N-representability conditions along a potential curve: starting from one C–C σ and one π bond and one C–C π bond of cis-hex-3-ene-1,5-diyne with its C3–C4 bond stretched to 1.55 Å

We compare three geometries.
A. cis-hex-3-ene-1,5-diyne (C₆H₄, SMILES C#C/C=C\C#C, with its heavy atoms numbered from the left), with its C3–C4 bond stretched from 1.34 to 1.55 Å. Bond lengths in Å: C1–C2 1.20.
B. cis-hex-3-ene-1,5-diyne, with its C3–C4 bond stretched from 1.34 to 1.90 Å. Bond lengths in Å: C1–C2 1.20.
C. cis-hex-3-ene-1,5-diyne, with its C3–C4 bond stretched from 1.34 to 3.35 Å. Bond lengths in Å: C1–C2 1.20.

We keep 6 electrons in 6 localized RHF/6-31G orbitals, and freeze the other 34. Filled in the mean field: 1 = σ(C3–C4), 2 = π(C3–C4), 3 = π(C1–C2). Empty: 4 = π*(C3–C4), 5 = π*(C1–C2), 6 = σ*(C3–C4).

H = Σ h_pq E_pq + ½ Σ (pq|rs)(E_pq E_rs − δ_qr E_ps), where E_pq = a_p†a_q + b_p†b_q, and a and b annihilate up and down electrons. Our bounds are for this finite model, defined by these rounded integrals, with h_pq = h_qp, (pq|rs) = (qp|rs) = (rs|pq) and all others zero. Repulsion integrals under 15 were replaced by their mean field. All energies are in millihartree. H leaves out the nuclear repulsion and the frozen electrons' energy, which change with the geometry, so only the gaps can be compared between geometries. Each integral is given at A/B/C.
h11 = −2736/−2342/−1649, h22 = −2076/−1884/−1506, h33 = −1745/−1721/−1612, h44 = −1878/−1758/−1460, h55 = −1372/−1333/−1232, h66 = −1849/−1860/−1575, h16 = −56/−67/−95, h23 = −64/−65/−96, h24 = −78/−86/−107, h25 = −77/−58/−8, h34 = −85/−74/−23, h35 = 173/155/118, h45 = 109/73/63
(11|11) = 674/565/362, (11|22) = 459/404/299, (11|33) = 218/211/186, (11|44) = 474/421/316, (11|55) = 229/220/196, (11|66) = 632/552/375, (22|22) = 406/369/307, (22|33) = 217/213/200, (22|44) = 424/389/323, (22|55) = 225/220/210, (22|66) = 457/413/316, (33|33) = 463/456/438, (33|44) = 225/222/206, (33|55) = 473/467/448, (33|66) = 221/216/200, (44|44) = 462/425/348, (44|55) = 234/230/217, (44|66) = 491/446/340, (55|55) = 507/499/478, (55|66) = 233/226/212, (66|66) = 640/579/405
(12|12) = 50/38/16, (14|14) = 23/21/16, (16|16) = 155/158/163, (23|23) = 0/0/26, (24|24) = 132/135/150, (25|25) = 17/20/31, (26|26) = 24/21/15, (34|34) = 17/22/32, (35|35) = 133/129/120, (45|45) = 0/18/31, (46|46) = 37/31/19
(11|25) = 50/46/36, (11|34) = 43/43/35, (11|35) = −45/−40/−29, (22|25) = 37/36/33, (22|34) = 36/37/35, (22|35) = −42/−37/−30, (33|16) = 28/33/47, (33|23) = 0/0/22, (33|24) = 39/43/53, (33|25) = −43/−49/−66, (33|34) = −48/−55/−69, (33|45) = 0/18/24, (44|25) = 41/40/39, (44|34) = 41/42/38, (44|35) = −44/−40/−31, (44|45) = 0/0/15, (55|16) = 31/37/53, (55|23) = 0/0/25, (55|24) = 43/46/59, (55|25) = −46/−53/−69, (55|34) = −48/−55/−69, (55|45) = 16/20/28, (66|25) = 50/48/39, (66|34) = 45/47/37, (66|35) = −46/−42/−31, (66|45) = 15/15/15
(12|46) = 39/31/17, (14|26) = 23/20/15, (16|23) = 21/27/41, (16|24) = 110/114/129, (16|45) = 27/33/49, (23|24) = 26/32/47, (23|35) = −25/−28/−34, (23|45) = 0/0/26, (24|45) = 31/37/54, (25|34) = 15/19/30, (35|45) = −27/−30/−35

We want one set of conditions that bounds the energy E of the lowest singlet well at all three geometries. Which are needed where? The variational 2-RDM (two-electron reduced density matrix) lower bound, or bootstrap, is a semidefinite program. Its unknowns are the one- and two-body moments (expectation values), and it minimizes ⟨H⟩ under conditions that the true state meets. The moments that it finds, the minimizer, need not be those of any state. They can be taken real, and averaged over spin rotations and the changes of orbitals' signs that leave H unchanged. We start with the sum rules ⟨N⟩ = 6, ⟨E_pq N⟩ = 6⟨E_pq⟩ and ⟨S²⟩ = 0, and with ⟨O†O⟩ ≥ 0 for every O that removes two electrons (the P condition), adds two (Q) or moves one (G). At each step we try further conditions, going on to larger ones, up to a limit, if none gains much. We shortlist them by their results, and from that list keep the cheapest that lowers the largest gap at least two thirds as much as the best.

For orbital 1, say, α1 = a1†a1, β1 = b1†b1, α1′ = 1 − α1, n1 = E11, m1 = 2 − n1, S1 is its spin, and z1, s1 and d1 project on zero, single and double occupation. Numbers are computed in floating point unless they are called proved. Proved bounds are rounded outwards. Unproved energies and gains can be off by 1 in their last digit, as we round them so that they add up. Working uses the printed numbers, an expectation value given without working uses the unrounded moments, and a 0 may be a small number rounded.

The upper bounds come from trial states. Their main configurations are given as the number of electrons in each orbital, with their weights rounded down.
At A, the lowest singlet eigenvector is at −8182.646, with 222000 90.2%, 202200 4.0%, 220020 2.5%, 112101 1.2%, 022002 0.53%, 211110 0.47%.
At B, the lowest singlet eigenvector is at −7381.983, with 222000 84.9%, 202200 6.9%, 112101 2.2%, 220020 2.1%, 022002 1.3%, 211110 0.67%.
At C, the lowest singlet eigenvector is at −5997.386, with 222000 47.4%, 202200 18.6%, 112101 8.7%, 022002 7.2%, 002202 4.4%, 211110 3.1%.

Step 1. P, Q and G leave gaps of 5.245, 8.368 and 11.175.

We look at A. We show a few of the moments, rounded, in units of 10⁻⁴. We mostly pick ones that differ a lot from the trial state's, or that a test below depends on.
moment | meaning | trial state | minimizer
d6 | σ*(C3–C4) doubly occupied | 65 | 80
m1m3 | holes in σ(C3–C4) times holes in π(C1–C2) | 16 | 259
m3n6 | holes in π(C1–C2) times electrons in σ*(C3–C4) | 17 | 269
n5n6 | electrons in π*(C1–C2) times electrons in σ*(C3–C4) | 17 | 259
S4·S6 | spin correlation of π*(C3–C4) and σ*(C3–C4) | −60 | −98
E61² | a pair from σ(C3–C4) to σ*(C3–C4) | −1554 | −1665
E41E62 | electrons from σ(C3–C4) to π*(C3–C4) and from π(C3–C4) to σ*(C3–C4) | 44 | −148
Against the trial state, the minimizer changes the terms of H that move no electrons by +8.30. Among the others, it saves most on moving two electrons from σ(C3–C4) and π(C3–C4) to π*(C3–C4) and σ*(C3–C4) (−3.81), then a pair from σ(C3–C4) to σ*(C3–C4) (−1.73), then two electrons from π(C3–C4) and π(C1–C2) to π*(C3–C4) and π*(C1–C2) (−1.65).
With K = n4 + n5 + n6 electrons excited, ⟨K(K − 1)⟩/⟨K⟩ would be 1 for double excitations alone. It is 1.10 in the trial state and 1.51 in the minimizer, whose excitations come in larger bunches.

To find the numbered tests, we scan thousands of simple inequalities at the minimizer, and pick a few that it breaks, favouring short ones with a large estimated gain.

(1) The spin of σ*(C3–C4) can't pair fully with σ(C3–C4) and π*(C3–C4) at once. They have spin j ≤ 1, and its product with a spin ½ is at least −(j + 1)/2. So S6·(S1 + S4) ≥ −s6.
⟨s6 + S1·S6 + S4·S6⟩ = 122 + (−68) + (−98) = −44, which is impossible. The trial state gives 1.2.

We look at B.
moment | meaning | trial state | minimizer
m1m3 | holes in σ(C3–C4) times holes in π(C1–C2) | 37 | 602
m1n4 | holes in σ(C3–C4) times electrons in π*(C3–C4) | 385 | 511
m1n6 | holes in σ(C3–C4) times electrons in σ*(C3–C4) | 926 | 1106
m3n6 | holes in π(C1–C2) times electrons in σ*(C3–C4) | 37 | 595
E61E42 | electrons from σ(C3–C4) to σ*(C3–C4) and from π(C3–C4) to π*(C3–C4) | −2406 | −2766
Against the trial state, the minimizer changes the terms of H that move no electrons by +11.22. Among the others, it saves most on moving two electrons from σ(C3–C4) and π(C3–C4) to π*(C3–C4) and σ*(C3–C4) (−8.16), then a pair from σ(C3–C4) to σ*(C3–C4) (−3.53).
⟨K(K − 1)⟩/⟨K⟩ is 1.68, against 1.17 in the trial state.

(2) An odd number of electrons in σ(C3–C4), π*(C3–C4) and σ*(C3–C4) leaves a net spin. With Y = m1 − n4 − n6 + 1 and T = S1 + S4 + S6, Y + 2Tz is odd, so its square is at least 1, and averaging over rotations gives 3Y² + 4T² ≥ 3.
⟨Y²⟩ = ⟨1 + 3 m1 − n4 − n6 + 2 z1 + 2 d4 + 2 d6 − 2 m1n4 − 2 m1n6 + 2 n4n6⟩ = 10000 + 3(660) − 2046 − 677 + 2(224) + 2(818) + 2(213) − 2(511) − 2(1106) + 2(525) = 9583
⟨T²⟩ = ⟨¾ s1 + ¾ s4 + ¾ s6 + 2 S1·S4 + 2 S1·S6 + 2 S4·S6⟩ = ¾(211) + ¾(409) + ¾(251) + 2(82) + 2(−114) + 2(−197) ≈ 195
⟨3Y² + 4T² − 3⟩ = 3(9583) + 4(195) − 30000 = −471, which is impossible. The trial state gives 25.9.

We look at C.
moment | meaning | trial state | minimizer
m1 | holes in σ(C3–C4) | 3818 | 3524
z1 | σ(C3–C4) empty | 1381 | 1516
S1·S4 | spin correlation of σ(C3–C4) and π*(C3–C4) | −297 | 16
S1·S6 | spin correlation of σ(C3–C4) and σ*(C3–C4) | 217 | 35
E41E62 | electrons from σ(C3–C4) to π*(C3–C4) and from π(C3–C4) to σ*(C3–C4) | −4238 | −3343
Against the trial state, the minimizer changes the terms of H that move no electrons by +10.41. Among the others, it saves most on moving two electrons from σ(C3–C4) and π(C3–C4) to π*(C3–C4) and σ*(C3–C4) (−19.32), then a pair from σ(C3–C4) to σ*(C3–C4) (−6.36).

(3) The spin of π(C3–C4) can couple to σ(C3–C4) only while that holds one electron, and S1·S2 is −¾ in a singlet and ¼ in a triplet. So S1·S2 ≥ −¾ s1.
⟨¾ s1 + S1·S2⟩ = ¾(492) + (−554) = −185, which is impossible. The trial state gives 173.

(4) X = n6 − m1, the electrons in σ(C3–C4) and σ*(C3–C4) less 2, takes integer values, so X² ≥ X.
⟨X⟩ = ⟨n6 − m1⟩ = 3779 − 3524 = 255
⟨X²⟩ = ⟨m1 + n6 + 2 z1 + 2 d6 − 2 m1n6⟩ = 3524 + 3779 + 2(1516) + 2(1476) − 2(6619) = 49
⟨½X(X − 1)⟩ = ½(49) − ½(255) = −103, which is impossible. The trial state gives 9.6.

Erdahl's T1 condition is ⟨O†O + OO†⟩ ≥ 0 for any sum O of products of three annihilators. The three-body terms cancel. T2 is like T1, but for products of a creator followed by two annihilators. T2′ extends T2 by letting each of its two squares add its own single annihilators, on any of the same orbitals, to O. Braces limit O to some orbitals. Three sets in braces give the orbitals for each of O's three factors. Doublet or quartet limits O to that spin. We can ask that a few orbitals have a positive reduced density matrix, with only the electron numbers and spins that the other orbitals can complete. Its higher moments are new unknowns, shared with any other condition on those orbitals.
A condition's cost is its number of Lagrange multipliers: one for an equation or inequality, and r(r + 1)/2 for each spin block with r rows, which makes 2034 for P, Q and G. Its gain is the rise in the bound when we add it and solve again.
To search for good orbitals for a type of condition, we estimate the gains of many choices at one geometry, solve with up to three of the most promising, and list the best at that geometry. Other candidates may just take the orbitals of a numbered test. In all we solve with 20 conditions, and list 10.
condition | cost | gain at A | gain at B | gain at C | largest gap
(4) alone | 1 | 0.000 | 0.038 | 0.280 | 10.895
(3) for every choice of orbitals | 30 | 0.009 | 0.040 | 0.648 | 10.527
T2 on {3,6} | 39 | 0.025 | 0.068 | 0.000 | 11.175
T2 on {1,2} | 39 | 0.000 | 0.002 | 0.641 | 10.534
(1) for every choice of orbitals | 60 | 0.673 | 0.749 | 0.182 | 10.993
quartet T2 on {1,6}†{1,4,6}{2,4,6} | 78 | 0.835 | 1.033 | 1.066 | 10.109
T2′ on {3,6} | 81 | 0.044 | 0.095 | 0.000 | 11.175
density matrix of {1,4,6} | 105 | 1.140 | 1.395 | 0.993 | 10.182
density matrix of {1,2,3} | 105 | 0.003 | 0.026 | 0.709 | 10.466
T1 on {1,6}{1,2,6}{1,3,4,6} | 281 | 1.432 | 2.144 | 2.642 | 8.533
We keep T1 on {1,6}{1,2,6}{1,3,4,6}, and the gaps become 3.813, 6.224 and 8.533.

Step 2. The largest gap is at C.
moment | meaning | trial state | minimizer
m1 | holes in σ(C3–C4) | 3818 | 3673
m1m3 | holes in σ(C3–C4) times holes in π(C1–C2) | 499 | 941
S1·S4 | spin correlation of σ(C3–C4) and π*(C3–C4) | −297 | −136
S2·S6 | spin correlation of π(C3–C4) and σ*(C3–C4) | −303 | −101
E61E42 | electrons from σ(C3–C4) to σ*(C3–C4) and from π(C3–C4) to π*(C3–C4) | −1162 | −2116

(5) This tests the amplitude for moving an electron from π(C3–C4) to π*(C1–C2) with the T1 operators u = a1a4a6, v = a1a2a6 and w = a1a5a6, writing (u,v) for ⟨u†v + vu†⟩.
(u,u) = ⟨α1α4α6 + α1′α4′α6′⟩ = ⟨½ m1 − ¼ m1n4 − ¼ m1n6 + ¼ n4n6 + ⅓ S1·S4 + ⅓ S1·S6 + ⅓ S4·S6⟩ = 0
(v,v) = ⟨α1α2α6 + α1′α2′α6′⟩ = ⟨½ n6 + ¼ m1m2 − ¼ m1n6 − ¼ m2n6 + ⅓ S1·S2 + ⅓ S1·S6 + ⅓ S2·S6⟩ = 28
(w,w) = ⟨α1α5α6 + α1′α5′α6′⟩ = ⟨½ m1 − ¼ m1n5 − ¼ m1n6 + ¼ n5n6 + ⅓ S1·S5 + ⅓ S1·S6 + ⅓ S5·S6⟩ = 252
(u,v) = ⟨−a4†a2α1′ + a4†a2α6⟩ = ⟨−⅙ E42m1 + ⅙ E42n6 − ⅙ E41E12 − ⅙ E62E46⟩ = 3
(u,w) = ⟨−a5†a4α1′ + a5†a4α6⟩ = ⟨−⅙ E54m1 + ⅙ E54n6 − ⅙ E51E14 − ⅙ E64E56⟩ = 50
(v,w) = ⟨−a5†a2α1′ + a5†a2α6⟩ = ⟨−⅙ E52m1 + ⅙ E52n6 − ⅙ E51E12 − ⅙ E62E56⟩ = −86
For O = 3u − 2v − w, (O,O) = 9(0) + 4(28) + 252 − 12(3) − 6(50) + 4(−86) = −316, which is impossible. The trial state gives 110. Mixing in 316/426 ≈ 74% of the trial state would repair it, so alone it can close at most that much of the gap.

(6) This tests the amplitude for moving an electron from π(C3–C4) to π(C1–C2) with the T2 operators u = E15a3, v = E14a3 and w = E15a2.
(u,u) = ⟨m3 − ½ m1m3 + ½ m1n5 − ½ m3n5 − 2 S1·S5⟩ = 1273 − ½(941) + ½(1134) − ½(1545) − 2(13) = 571
(v,v) = ⟨m3 − ½ m1m3 + ½ m1n4 − ½ m3n4 − 2 S1·S4⟩ = 1273 − ½(941) + ½(2866) − ½(1312) − 2(−136) = 1851.5
(w,w) = ⟨m2 − ½ m1m2 + ½ m1n5 − ½ m2n5 − 2 S1·S5⟩ = 6696 − ½(3041) + ½(1134) − ½(1617) − 2(13) = 4908
(u,v) = ⟨−½ E54m3 + E51E14⟩ = −½(−637) + (−930) = −611.5
(u,w) = ⟨−E32 + ½ E32m1 + ½ E32n5⟩ = −1873 + ½(985) + ½(685) = −1038
(v,w) = ⟨½ E23E54⟩ = ½(−2405) = −1202.5
For O = 6u + 3v + 2w, (O,O) = 36(571) + 9(1851.5) + 4(4908) + 36(−611.5) + 24(−1038) + 12(−1202.5) = −4504.5, which is impossible. The trial state gives 11612. So alone it can close at most 4504.5/16116.5 ≈ 28% of the gap.

We solve with 38 conditions, and list 12. From a long list like this one we also drop some at random, but never the best of all at that geometry.
condition | cost | gain at A | gain at B | gain at C | largest gap
(6) alone | 1 | 0.000 | 0.001 | 0.072 | 8.461
(5) alone | 1 | 0.035 | 0.076 | 0.110 | 8.423
density matrix of {1,2} | 15 | 0.000 | 0.000 | 0.000 | 8.533
T1 on {1}{6}{2,4,5} | 27 | 0.108 | 0.130 | 0.140 | 8.393
density matrix of {3,4,5} | 105 | 0.680 | 0.845 | 0.424 | 8.109
T1 on {4,5}{2,3,4}{2,3,5} | 181 | 1.544 | 1.772 | 0.830 | 7.703
T1 on {2,3,4,5} | 220 | 1.720 | 2.188 | 1.289 | 7.244
quartet T2 on {2,3,4,5} | 300 | 1.889 | 2.010 | 0.802 | 7.731
T1 on {1,6}{1,4,5}{1,2,3,6} | 606 | 0.311 | 0.526 | 1.707 | 6.826
T1 on {2,3,4,5,6} | 875 | 2.002 | 2.658 | 2.112 | 6.421
quartet T2 on {1,2,3,4,5,6}†{2,4,5,6}{3,4,5,6} | 1830 | 2.007 | 2.343 | 1.861 | 6.672
T2 on {4,5,6}†{1,2,3}{4,5,6} | 1863 | 0.918 | 1.192 | 1.105 | 7.428
We keep T1 on {1,6}{1,4,5}{1,2,3,6}, and the gaps become 3.502, 5.698 and 6.826.

Step 3. The largest gap is at C.
moment | meaning | trial state | minimizer
n4 | electrons in π*(C3–C4) | 6867 | 6580
S1·S4 | spin correlation of σ(C3–C4) and π*(C3–C4) | −297 | −172
S2·S6 | spin correlation of π(C3–C4) and σ*(C3–C4) | −303 | −167
E32E54 | electrons from π(C3–C4) to π(C1–C2) and from π*(C3–C4) to π*(C1–C2) | −823 | −923
E61E42 | electrons from σ(C3–C4) to σ*(C3–C4) and from π(C3–C4) to π*(C3–C4) | −1162 | −1980

(7) This tests the amplitude for moving two electrons from π(C3–C4) and π*(C3–C4) to π(C1–C2) and π*(C1–C2) with the T1 operators u = a2b3a5, v = a2b2a4 and w = a4a6b6.
(u,u) = ⟨α2β3α5 + α2′β3′α5′⟩ = ⟨½ n5 + ¼ m2m3 − ¼ m2n5 − ¼ m3n5 − ⅓ S2·S3 + ⅓ S2·S5 − ⅓ S3·S5⟩ = 157
(v,v) = ⟨α2β2α4 + α2′β2′α4′⟩ = ⟨½ n4 + z2 − ½ m2n4⟩ = 246
(w,w) = ⟨α4α6β6 + α4′α6′β6′⟩ = ⟨1 − ½ n4 − n6 + d6 + ½ n4n6⟩ = 5906
(u,v) = ⟨a5†b3†b2a4⟩ = ⟨⅓ E32E54 + ⅙ E52E34⟩ = −210
(u,w) = 0
(v,w) = ⟨a6†b6†b2a2⟩ = ⟨½ E62²⟩ = −438
For O = 17u + 15v + w, (O,O) = 289(157) + 225(246) + 5906 + 510(−210) + 34(0) + 30(−438) = −13611, which is impossible. The trial state gives 16083.

We solve with 15 conditions, and list 5.
condition | cost | gain at A | gain at B | gain at C | largest gap
(7) with any coefficients | 6 | 0.010 | 0.008 | 0.065 | 6.761
quartet T2 on {2,3,4,5} | 300 | 1.707 | 1.777 | 0.433 | 6.393
T2′ on {3,4,5} | 606 | 0.301 | 0.219 | 0.075 | 6.751
density matrix of {2,3,4,5} | 860 | 2.140 | 2.681 | 2.084 | 4.742
T1 on {1,2,3,4,5} | 875 | 1.632 | 1.993 | 1.443 | 5.383
We keep the density matrix of {2,3,4,5}, and the gaps become 1.362, 3.017 and 4.742.

Step 4. The largest gap is at C.
moment | meaning | trial state | minimizer
n5n6 | electrons in π*(C1–C2) times electrons in σ*(C3–C4) | 564 | 975
S1·S4 | spin correlation of σ(C3–C4) and π*(C3–C4) | −297 | −185
S2·S6 | spin correlation of π(C3–C4) and σ*(C3–C4) | −303 | −198
E53² | a pair from π(C1–C2) to π*(C1–C2) | −2666 | −2861
E61E42 | electrons from σ(C3–C4) to σ*(C3–C4) and from π(C3–C4) to π*(C3–C4) | −1162 | −1779

We solve with 19 conditions, and list 9.
condition | cost | gain at A | gain at B | gain at C | largest gap
density matrix of {1,2,6} | 105 | 0.023 | 0.041 | 0.182 | 4.560
T2 on {1,2,3} | 423 | 0.000 | 0.000 | 0.000 | 4.742
T2′ on {1,2,6} | 606 | 0.000 | 0.000 | 0.001 | 4.741
density matrix of {1,2,4,6} | 860 | 0.594 | 1.179 | 1.111 | 3.631
T1 on {1,2,3,4,5} | 875 | 0.001 | 0.011 | 0.165 | 4.577
density matrices of {1,2,3,6} and {1,2,4,6} | 1720 | 0.695 | 1.452 | 1.667 | 3.075
quartet T2 on {1,2,3,4,5,6}†{1,3,4,6}{2,3,4,6} | 1830 | 0.127 | 0.367 | 0.080 | 4.662
all of T1 | 2695 | 0.400 | 0.777 | 1.802 | 2.940
T2 on {1,2,4,6}†{4,5,6}{1,2,4,5} | 3906 | 0.102 | 0.435 | 0.132 | 4.610
We keep the density matrices of {1,2,3,6} and {1,2,4,6}, and the gaps become 0.667, 1.565 and 3.075.

Step 5. The largest gap is at C.
moment | meaning | trial state | minimizer
m1n5 | holes in σ(C3–C4) times electrons in π*(C1–C2) | 564 | 759
n5n6 | electrons in π*(C1–C2) times electrons in σ*(C3–C4) | 564 | 759
S1·S4 | spin correlation of σ(C3–C4) and π*(C3–C4) | −297 | −248
E61E42 | electrons from σ(C3–C4) to σ*(C3–C4) and from π(C3–C4) to π*(C3–C4) | −1162 | −1437
E61E54 | electrons from σ(C3–C4) to σ*(C3–C4) and from π*(C3–C4) to π*(C1–C2) | −137 | −325

We solve with 12 conditions, and list 7.
condition | cost | gain at A | gain at B | gain at C | largest gap
density matrices of {1,2,5}, {1,3,4}, {1,3,5} and {1,4,5} | 420 | 0.028 | 0.076 | 0.000 | 3.075
T1 on {1,6}{2,3,4,5}{2,3,4,5} | 606 | 0.009 | 0.088 | 0.749 | 2.326
density matrix of {3,4,5,6} | 860 | 0.070 | 0.164 | 0.314 | 2.761
T2 on {1,2,3,4} | 2380 | 0.000 | 0.000 | 0.000 | 3.075
all of T1 | 2695 | 0.024 | 0.103 | 0.806 | 2.269
T2′ on {1,3,4,5} | 2928 | 0.003 | 0.002 | 0.000 | 3.075
T2 on {1,2,3,4,5,6}†{1,2,4,5}{2,3,4,5} | 11421 | 0.020 | 0.088 | 0.933 | 2.142
We keep T1 on {1,6}{2,3,4,5}{2,3,4,5}, and the gaps become 0.658, 1.477 and 2.326.

Step 6. The largest gap is at C.
moment | meaning | trial state | minimizer
m2 | holes in π(C3–C4) | 6960 | 6765
n4 | electrons in π*(C3–C4) | 6867 | 6672
m2n4 | holes in π(C3–C4) times electrons in π*(C3–C4) | 11800 | 11444
E51E64 | electrons from σ(C3–C4) to π*(C1–C2) and from π*(C3–C4) to σ*(C3–C4) | 25 | 229
E61E42 | electrons from σ(C3–C4) to σ*(C3–C4) and from π(C3–C4) to π*(C3–C4) | −1162 | −1474

We solve with 5 conditions, and list 3.
condition | cost | gain at A | gain at B | gain at C | largest gap
T2 on {1,2,3,4} | 2380 | 0.000 | 0.000 | 0.000 | 2.326
all of T1 | 2695 | 0.015 | 0.015 | 0.057 | 2.269
quartet T2 | 4095 | 0.009 | 0.016 | 0.435 | 1.891
We keep quartet T2, and the gaps become 0.649, 1.461 and 1.891.

The non-parallelity error, the largest gap less the smallest, has gone from 5.930 to 1.242. For comparison, P, Q and G would leave 1.175, 2.547 and 3.687 with all of T1 at a cost of 2695, or 0.186, 0.617 and 1.032 with all of T2′ at a cost of 30201.

For the conditions that we kept, the Lagrange multipliers write H as a constant plus terms with nonnegative expectation values (a sum-of-squares certificate, too long to print). Rounding them and the trial states, checking in exact arithmetic and rounding the result outwards proves −8183.296 ≤ E(A) ≤ −8182.646, −7383.445 ≤ E(B) ≤ −7381.982 and −5999.278 ≤ E(C) ≤ −5997.385.
Evaluating the certificate in the trial state shows where the remaining gap at C is, rounded so as to add up: 0.260 in P, 0.003 in Q, 0.507 in G, 0.031 in T1 on {1,6}{1,2,6}{1,3,4,6}, 0.072 in T1 on {1,6}{1,4,5}{1,2,3,6}, 0.120 in the density matrix of {2,3,4,5}, 0.427 in the density matrices of {1,2,3,6} and {1,2,4,6}, 0.302 in T1 on {1,6}{2,3,4,5}{2,3,4,5} and 0.169 in quartet T2.